The magnetization curve of a spin-(½, 5/2, ½) Heisenberg strip with three sites, one triangle and one square per cell

Each cell n ∈ ℤ has spins aₙ, bₙ and cₙ of lengths ½, 5/2 and ½ (ħ = 1), and

H = H₀ − h Sᶻ_total, with H₀ = Σₙ [aₙ·bₙ + aₙ·cₙ + aₙ·aₙ₊₁ + bₙ·cₙ + cₙ·aₙ₊₂].

Bound M, the ground state's Sᶻ per cell, for h ≥ 0.

Bounds on energies, M and h are rounded outwards (lower ones down, upper ones up). Widths come from the printed bounds.

Let e(h) be the ground-state energy per cell. At h = 3.5, the translates of

K = a₂·b₂ + a₂·c₂ + a₂·a₃ + b₂·c₂ + c₁·a₃ − 3 aᶻ₂ − 0.5 aᶻ₃ − 3.5 bᶻ₂ − 0.25 cᶻ₁ − 3.25 cᶻ₂

add up to H. The lowest sectors of K begin at −9.802 for total Sᶻ = 3/2 (15 states), −10.519 for 5/2 (11), −10.299 for 7/2 (5) and −9 for 9/2 (1). So e(3.5) ≥ −10.519.

Below, L ≤ e comes in the same way from clusters of up to eight spins, with optimized weights. These are separate certificates, which are not printed, and L(3.5) = −10.162 improves on the bound from K. A matrix-product state with ⟨H₀⟩ ≤ ε and magnetization m (both rounded safely) gives e ≤ U = ε − hm, rounded up. Reversing all spins shows that M ≥ 0 for h > 0. A ground state at h is a trial state at h′, so (h′ − h)M ≤ U(h) − L(h′), and the best h′ on each side gives the last column. A cluster certificate proves M = 3.5 for h > 6.001.

h | ε | m | U | L | proved M
0 | −3.4499 | 0 | −3.4499 | −3.532 | within ±1.19
0.5 | −3.2179 | 1.5 | −3.9679 | −4.042 | 0.87 to 1.63
1 | −3.2179 | 1.5 | −4.7179 | −4.779 | 1.35 to 1.77
1.5 | −2.75 | 1.83 | −5.495 | −5.598 | 1.45 to 2.17
2 | −2.4054 | 2.0284 | −6.4622 | −6.579 | 1.72 to 2.46
2.5 | −1.3202 | 2.5 | −7.5702 | −7.702 | 1.98 to 2.60
3 | −1.3202 | 2.5 | −8.8202 | −8.919 | 2.24 to 2.69
3.5 | −1.3202 | 2.5 | −10.0702 | −10.162 | 2.36 to 2.96
4 | 0.1257 | 2.8991 | −11.4707 | −11.557 | 2.61 to 3.11
4.5 | 0.679 | 3.0298 | −12.9551 | −13.025 | 2.79 to 3.20
5 | 1.1593 | 3.131 | −14.4957 | −14.586 | 2.94 to 3.26
5.5 | 1.7341 | 3.2403 | −16.0875 | −16.168 | 3.06 to 3.33
6 | 3.25001 | 3.5 | −17.74999 | −17.75001 | 3.16 to 3.5
6.5 | 3.25 | 3.5 | −19.5 | −19.5 | 3.5

The trial states stay at m ≈ 3/2 (3/7 of saturation) from h = 0.5 to 1, but with U − L up to 0.0741 there, M is held only loosely. The trial state at h = 0.5 has, averaged over n, ⟨aᶻₙ⟩ = −0.161, ⟨bᶻₙ⟩ = 1.900, ⟨cᶻₙ⟩ = −0.239, ⟨aₙ·bₙ⟩ = −1.605, ⟨aₙ·cₙ⟩ = 0.227, ⟨aₙ·aₙ₊₁⟩ = −0.071, ⟨bₙ·cₙ⟩ = −1.712 and ⟨cₙ·aₙ₊₂⟩ = −0.056.

The trial states stay at m ≈ 5/2 (5/7 of saturation) from h = 2.5 to 3.5, but with U − L up to 0.1318 there, M is held only loosely. The trial state at h = 2.5 has, averaged over n, ⟨aᶻₙ⟩ = 0.029, ⟨bᶻₙ⟩ = 2.419, ⟨cᶻₙ⟩ = 0.053, ⟨aₙ·bₙ⟩ = −0.206, ⟨aₙ·cₙ⟩ = −0.211, ⟨aₙ·aₙ₊₁⟩ = −0.285, ⟨bₙ·cₙ⟩ = −0.214 and ⟨cₙ·aₙ₊₂⟩ = −0.406.

At h = 3, the rows 2 and 3.5 give (−6.579 + 8.8202)/1 ≤ M ≤ (−8.8202 + 10.162)/0.5. That interval depends on the cluster (a run of sites in the order a₁, b₁, c₁, a₂, …) as follows. The row c₁…a₃ beats the −10.519 of K on the same cluster, because K has simple weights in place of the optimal ones.

best of up to three clusters of each length, by the sum of both L | L(2) | L(3.5) | M(3) | width, as a part of saturation | time
c₁…a₃ | −6.978 | −10.404 | 1.84 to 3.17 | 38% | 0.08 s
b₁…a₃ | −6.864 | −10.404 | 1.95 to 3.17 | 35% | 0.3 s
a₁…a₃ | −6.632 | −10.314 | 2.18 to 2.99 | 23% | 0.7 s
first table (up to 8 spins) | −6.579 | −10.162 | 2.24 to 2.69 | 13% | 1 s

The rounded table can't prove an exactly flat plateau, but it limits how wide one can be. A state of magnetization M has ⟨H₀⟩ ≥ L + hM for every row of the first table. To be a ground state it must lie at or below every trial energy, which is possible only between the fields listed here for chosen values of M.

M | ⟨H₀⟩ ≥ | lowest h | highest h
1/2 | −3.532 | 0 | (−3.2179 + 3.532)/(1.5 − 0.5) ≤ 0.32
3/2 | −3.279 | (−3.279 + 3.4499)/1.5 ≥ 0.11 | (−2.75 + 3.279)/(1.83 − 1.5) ≤ 1.61
5/2 | −1.412 | (−1.412 + 2.4054)/(2.5 − 2.0284) ≥ 2.10 | (0.1257 + 1.412)/(2.8991 − 2.5) ≤ 3.86